Anticommutation bounds for the Kitaev model in a field on a pentagonal prism

With Pauli matrices X, Y, Z on 10 sites, H is the sum of
−2XᵢXⱼ on i–j = 1–2, 3–8, 4–5, 6–7, 9–10
−YᵢYⱼ on i–j = 1–5, 2–7, 3–4, 6–10, 8–9
−ZᵢZⱼ on i–j = 1–6, 2–3, 4–9, 5–10, 7–8
−2Zᵢ on every site
Bound its lowest eigenvalue E₀.

Bounds, including those on the stars' eigenvalues, are rounded outwards (lower ones down, upper ones up). Percentages come from the printed bounds.

The 25 terms alone give E₀ ≥ −15×2 − 10×1 = −40. If strings P anticommute in pairs, (Σ cP)² = Σ c². Split H into such groups, and add up their minima:
  −2X₁X₂ − Y₂Y₇ − 2Z₂ ≥ −3
  −2X₃X₈ − Y₃Y₄ − 2Z₃ ≥ −3
  −2X₄X₅ − Y₁Y₅ − 2Z₅ ≥ −3
  −2X₆X₇ − Y₆Y₁₀ − 2Z₆ ≥ −3
  −2X₉X₁₀ − Y₈Y₉ − 2Z₉ ≥ −3
  the 10 terms left, one by one, ≥ −15
So E₀ ≥ −5×3 − 5×1 − 5×2 ≥ −30.000.

Halving some terms between two groups does better:
  −X₁X₂ − 0.5Y₁Y₅ − 2Z₁ ≥ −√5.25
  −X₁X₂ − 0.5Y₂Y₇ − 2Z₂ ≥ −√5.25
  −X₃X₈ − 0.5Y₃Y₄ − 2Z₃ ≥ −√5.25
  −X₃X₈ − 0.5Y₈Y₉ − 2Z₈ ≥ −√5.25
  −X₄X₅ − 0.5Y₁Y₅ − 2Z₅ ≥ −√5.25
  −X₄X₅ − 0.5Y₃Y₄ − 2Z₄ ≥ −√5.25
  −X₆X₇ − 0.5Y₂Y₇ − 2Z₇ ≥ −√5.25
  −X₆X₇ − 0.5Y₆Y₁₀ − 2Z₆ ≥ −√5.25
  −X₉X₁₀ − 0.5Y₆Y₁₀ − 2Z₁₀ ≥ −√5.25
  −X₉X₁₀ − 0.5Y₈Y₉ − 2Z₉ ≥ −√5.25
  the 5 terms left, one by one, ≥ −5
So E₀ ≥ −10×√5.25 − 5×1 ≥ −27.913.

Or split H into stars, each with the field on a site and half of each of its bonds. Their lowest eigenvalues are at least −2.739 for {1…10}, so E₀ ≥ −27.39.

From above, take a stabilizer state with Z₁ = Z₂ = Z₃ = Z₄ = Z₅ = Z₆ = Z₇ = Z₈ = Z₉ = Z₁₀ = +1. Then Z₁Z₆ = Z₁·Z₆ = +1, Z₂Z₃ = Z₂·Z₃ = +1, Z₄Z₉ = Z₄·Z₉ = +1, Z₅Z₁₀ = Z₅·Z₁₀ = +1 and Z₇Z₈ = Z₇·Z₈ = +1. The other 10 terms average 0, as each anticommutes with one of these (X₁X₂ with Z₁, X₃X₈ with Z₃, X₄X₅ with Z₄, X₆X₇ with Z₆, X₉X₁₀ with Z₉, Y₁Y₅ with Z₁, Y₂Y₇ with Z₂, Y₃Y₄ with Z₃, …). So E₀ ≤ −10×2 − 5×1 = −25.

Diagonalization certifies −27.02132 ≤ E₀ ≤ −27.02131. Relative to that upper bound, the groups are 3.3% off, the stars 1.4% and the stabilizer state 7.5%. A moment bound minimizes ⟨H⟩ requiring only ⟨O†O⟩ ≥ 0, for O in the span of 1 and:
  the 30 single Paulis (80 moments after symmetry): E₀ ≥ −27.982, 3.6% off
  the 25 terms, knowing only which anticommute (Lovász): E₀ ≥ −27.387, 1.4% off
  the terms, with their true products (141 moments): E₀ ≥ −27.090, 0.25% off
  + all strings on a site or bond (1175 moments, 1 s): E₀ ≥ −27.0229, 0.0059% off
  + products of touching terms (1575 moments, 2 s): E₀ ≥ −27.0219, 0.0022% off
  + products of any two terms (4996 moments, 50 s): E₀ ≥ −27.0214, <0.001% off

Uncertified means of each type of term:
term | Lovász | last relaxation | a ground state
XX | 0.365 | 0.316 | 0.316
YY | 0.183 | 0.152 | 0.152
ZZ | 0.913 | 0.877 | 0.877
Z | 0.913 | 0.936 | 0.936